A quantum dot of 15 unit cubes in three layers

Layer 1:
· · · · ·
· A · · ·
· · · · ·
· · B · ·

Layer 2:
· C · · ·
· D · · ·
E F G H I
J K L M ·

Layer 3:
· · · · ·
· · · · ·
· · N · ·
· · O · ·

Layers are stacked along z, with x to the right and y up the page. Bound the lowest eigenvalue λ of the continuum −∇² in the union of A to O, with ψ = 0 on its surface. How is the kinetic energy shared between the directions?

Bounds, including the ranges in percent, are rounded outwards (lower ones down, upper ones up). Gaps and those ranges come from the printed bounds.

Enlarging the dot lowers λ, so the enclosing 5×4×3 box gives λ ≥ π²(1/25 + 1/16 + 1/9) ≥ 2.108. The ball of the same volume 15, with a radius just under 1.5300, lies lower too (Faber–Krahn), so λ ≥ π²/1.5300² ≥ 4.216. Along a wall-to-wall chord of length ℓ, the kinetic energy is at least π²/ℓ² per unit probability. Summed over the axis-parallel chords through a point, 1/ℓ² is 1/16 + 1/9 + 1/4 = 61/144 in L; 1/25 + 1/4 + 1/4 = 27/50 in G; 1/25 + 1/16 + 1 = 441/400 in F; 1/16 + 1/16 + 1 = 9/8 in K; 1/25 + 1/4 + 1 = 129/100 in E and H; 1/16 + 1/4 + 1 = 21/16 in D, J and M; and no less in A, B, C, I, N and O. So λ ≥ 61π²/144 ≥ 4.180.

A plane section, which costs at least its own lowest level (certified separately), can replace two of the chords. Each cube then pays for its section and for the chord normal to it.

normal | sections and their lower bounds | a cheapest cube | λ ≥
x | BGLNO 4.69; ACDFK 8.03; EJ, HM 12.33; I 19.73 | G: 4.69 + π²/25 | 5.08
y | BJKLMO 6.52; EFGHIN 7.97; AD 12.33; C 19.73 | K: 6.52 + π²/16 | 7.13
z | CDEFGHIJKLM 2.86; NO 12.33; A, B 19.73 | L: 2.86 + π²/9 | 3.95

The inscribed 4×2×1 box EFGHJKLM gives λ ≤ 21π²/16 ≤ 12.96. A better trial state mixes the normalized ground states of three boxes, each extended by zero: u₁ on EFGHJKLM (4×2×1, level 12.96), u₂ on GLNO (1×2×2, level 14.81) and u₃ on BLO (1×1×3, level 20.84). Where they overlap, (∫uᵢuⱼ, ∫∇uᵢ·∇uⱼ) is (0.347, 1.94) for u₁u₂; (0.249, 1.05) for u₁u₃; (0.486, 6.54) for u₂u₃. These are rounded to the safe side, and ψ = 10u₁ + 6u₂ + u₃ has ∫ψ² ≥ 189.452 and ∫|∇ψ|² ≤ 2182.28, so λ ≤ 11.52.

Hersch's method gives each shared face its own number p, and adds p∫ψ² over that face to the energy on one side and −p∫ψ² on the other, which changes nothing in total. Each cube then separates into intervals with these Robin coefficients at their ends (∞ at walls), and λ is at least the lowest cube's level. The table gives each interval's two coefficients and its ground state, with rounded constants and coordinates measured within the cube, and adds up the exact levels, each rounded down.

cube | x ends: ground state | y | z | level ≥
A | (∞, ∞): sin(πx) | (∞, ∞): sin(πy) | (∞, −3.2): sinh(3.19z) | 9.86 + 9.86 − 10.18 = 9.54
B | (∞, ∞): sin(πx) | (∞, ∞): sin(πy) | (∞, −3.2): sinh(3.19z) | 9.86 + 9.86 − 10.18 = 9.54
C | (∞, ∞): sin(πx) | (−3.2, ∞): sinh(3.19(1−y)) | (∞, ∞): sin(πz) | 9.86 − 10.18 + 9.86 = 9.54
D | (∞, ∞): sin(πx) | (−2.6, 3.2): sinh(2.60(1−y) + 1.1) | (3.2, ∞): sin(2.48(1−z)) | 9.86 − 6.75 + 6.15 = 9.26
E | (∞, −2): sinh(1.92x) | (0.4, ∞): sin(1.79(1−y)) | (∞, ∞): sin(πz) | −3.67 + 3.20 + 9.86 = 9.39
F | (2, −1.4): sinh(1.37x + 0.83) | (−0.1, 2.6): sin(1.08(1−y) + 0.39) | (∞, ∞): sin(πz) | −1.87 + 1.17 + 9.86 = 9.16
G | (1.4, 1.7): cos(1.56x − 0.73) | (−0.4, ∞): sin(1.26(1−y)) | (∞, 1.9): sin(2.27z) | 2.43 + 1.59 + 5.14 = 9.16
H | (−1.7, 3.2): sinh(1.66(1−x) + 0.58) | (−0.1, ∞): sin(1.50(1−y)) | (∞, ∞): sin(πz) | −2.77 + 2.26 + 9.86 = 9.35
I | (−3.2, ∞): sinh(3.19(1−x)) | (∞, ∞): sin(πy) | (∞, ∞): sin(πz) | −10.18 + 9.86 + 9.86 = 9.54
J | (∞, −1.6): sinh(1.43x) | (∞, −0.4): sin(1.26y) | (∞, ∞): sin(πz) | −2.04 + 1.59 + 9.86 = 9.41
K | (1.6, −1.8): cosh(1.81x + 1.4) | (∞, 0.1): sin(1.63y) | (∞, ∞): sin(πz) | −3.27 + 2.66 + 9.86 = 9.25
L | (1.8, 1.9): cos(1.67x − 0.82) | (∞, 0.4): sin(1.79y) | (3.2, 1.8): sin(1.83z + 0.52) | 2.79 + 3.20 + 3.34 = 9.33
M | (−1.9, ∞): sinh(1.80(1−x)) | (∞, 0.1): sin(1.63y) | (∞, ∞): sin(πz) | −3.24 + 2.66 + 9.86 = 9.28
N | (∞, ∞): sin(πx) | (0.1, ∞): sin(1.63(1−y)) | (−1.9, ∞): sinh(1.80(1−z)) | 9.86 + 2.66 − 3.24 = 9.28
O | (∞, ∞): sin(πx) | (∞, −0.1): sin(1.50y) | (−1.8, ∞): sinh(1.68(1−z)) | 9.86 + 2.26 − 2.82 = 9.30

Hence λ ≥ 9.16, set by F and G, which beats the planes' 7.13. Subdividing tightens this. Each row below uses the optimal p on its grid for the lower bound, and Rayleigh–Ritz with piecewise triquadratic functions for the upper one. Graded parts grow as 1:3:5 from both ends.

parts per side | numbers p | functions | lower | upper | gap/upper | time
1 | 18 | 37 | 9.28 | 10.39 | 11% | 10 ms
2 equal | 252 | 579 | 9.40 | 10.23 | 8.1% | 50 ms
4 equal | 2448 | 6055 | 9.71 | 10.13 | 4.1% | 0.4 s
4 graded | 2448 | 6055 | 9.83 | 10.11 | 2.8% | 0.5 s
6 graded | 8748 | 22187 | 9.94 | 10.09 | 1.5% | 3.4 s

Let T be the ground state's kinetic energy along one axis. Multiplying that term by t is the same as dividing lengths along the axis by √t, and the new level is at most 10.09 + (t − 1)T.

axis | t | lower | upper | hence
x | 0.64 | 8.64 | 8.87 | T ≤ 4.03
x | 1.44 | 10.76 | 11.04 | T ≥ 1.52
y | 0.64 | 8.88 | 9.15 | T ≤ 3.37
y | 1.44 | 10.94 | 11.22 | T ≥ 1.93
z | 0.64 | 7.90 | 8.08 | T ≤ 6.09
z | 1.44 | 11.57 | 11.91 | T ≥ 3.36

With 9.94 ≤ λ ≤ 10.09, T is 15% to 41% of λ along x (the best trial state has 26.8%), 19% to 34% of λ along y (the best trial state has 25.6%) and 33% to 62% of λ along z (the best trial state has 47.6%).